Two spinless fermions on a ring with two barriers

Two spinless fermions (ħ = m = 1) move in the continuum on a ring of circumference 4, with −2 ≤ x ≤ 2, in the potential v(x) = 0.2χ[−1.5, −0.5] + χ[0.75, 1.25], where χ is 1 on its interval and 0 elsewhere. They have the Gaussian repulsion w(r) = 0.5 exp(−r²) along the chord r = (4/π)|sin(πΔx/4)|. E is the lowest level without flux. What does a flux Φ of half a quantum do?

Bounds, including those on w and one-particle levels, are rounded outwards (lower ones down, upper ones up). Tabulated gaps come from the printed numbers.

The lowest one-particle levels are:
Φ | orbital | free wavenumber | energy to first order in v | certified at least
0 | 1 | 0 | 0 + 0.175 | 0.157
0 | 2, 3 | ±(1/2)π | 1.234 + 0.175 ± 0.144 | 1.263, 1.546
0 | 4, 5 | ±π | 4.935 + 0.175 ± 0.080 | 5.028, 5.197
½ | 1, 2 | ±(1/4)π | 0.308 + 0.175 ± 0.077 | 0.404, 0.532
½ | 3, 4 | ±(3/4)π | 2.776 + 0.175 ± 0.083 | 2.868, 3.042
Dropping w gives E ≥ 0.157 + 1.263 = 1.420, and w ≥ w(4/π) ≥ 0.098 raises that to 1.518.

A preliminary trial state gives E ≤ 1.58. Bazley's inequality w ≥ P[P(w + c)⁻¹P]⁻¹P − c holds for any projection P and shift c > 0. If P keeps the orbital products with energy under the cutoff 1.58 + c, all others stay at or above 1.58, and a finite matrix gives the bound. For the orbitals (1,2) alone, ⟨w⟩ ≈ 0.261 − 0.102 ≈ 0.159 would become 1/4.119 − 0.1 ≈ 0.143 at c = 0.1. The cutoff 1.68 keeps one state and gives 1.564. The final trial state's main configurations in the first eight orbitals have these uncertified weights.
orbitals | energy | in that matrix's lowest state | in the final trial state
(1,2) | 0.157 + 1.263 = 1.420 | 1.0000 | 0.9998
all others | – | under 0.0005 | 0.0002

Rayleigh–Ritz gives upper bounds, and gaps are relative to w's effect, 0.159.
c | cutoff | states | lower | upper | gap | time
0.1 | 1.68 | 1 | 1.564 | 1.581 | 11% | 80 ms
3 | 4.58 | 3 | 1.5784 | 1.5803 | 1.2% | 70 ms
10 | 11.58 | 12 | 1.579116 | 1.579145 | 0.018% | 70 ms
30 | 31.58 | 37 | 1.5791227 | 1.5791318 | 0.0057% | 70 ms
At the fixed cutoff 11.58, c = 0.5 gives 1.578887, c = 5 gives 1.579099, c = 10 gives 1.579116 and c = 11 gives only the omitted states' 11.58 − 11 = 0.58. Altogether 1.5791227 ≤ E ≤ 1.5791318. Even without w, the enclosures of the orbital energies would leave a gap of 9.0×10⁻⁶.

The same method encloses the other state.
state | bound without w | main orbitals and weight | lower | upper | minus E
lowest level at Φ = ½ | 0.936 | (1,2), over 99% | 1.097264 | 1.097279 | [−0.4818678, −0.4818437]
The flux lowers the ground state by between 0.4818437 and 0.4818678.

Other repulsions give:
w | ground state at Φ = 0 | at Φ = ½ | shift
0.05 exp(−r²) | [1.43723, 1.43725] | [0.95254, 0.95256] | [−0.48471, −0.48467]
0.125 exp(−r²) | [1.46101, 1.46103] | [0.97680, 0.97682] | [−0.48423, −0.48419]
0.25 exp(−r²) | [1.50052, 1.50054] | [1.01710, 1.01713] | [−0.48344, −0.48339]
0.75 exp(−r²) | [1.65717, 1.65719] | [1.17682, 1.17685] | [−0.48037, −0.48032]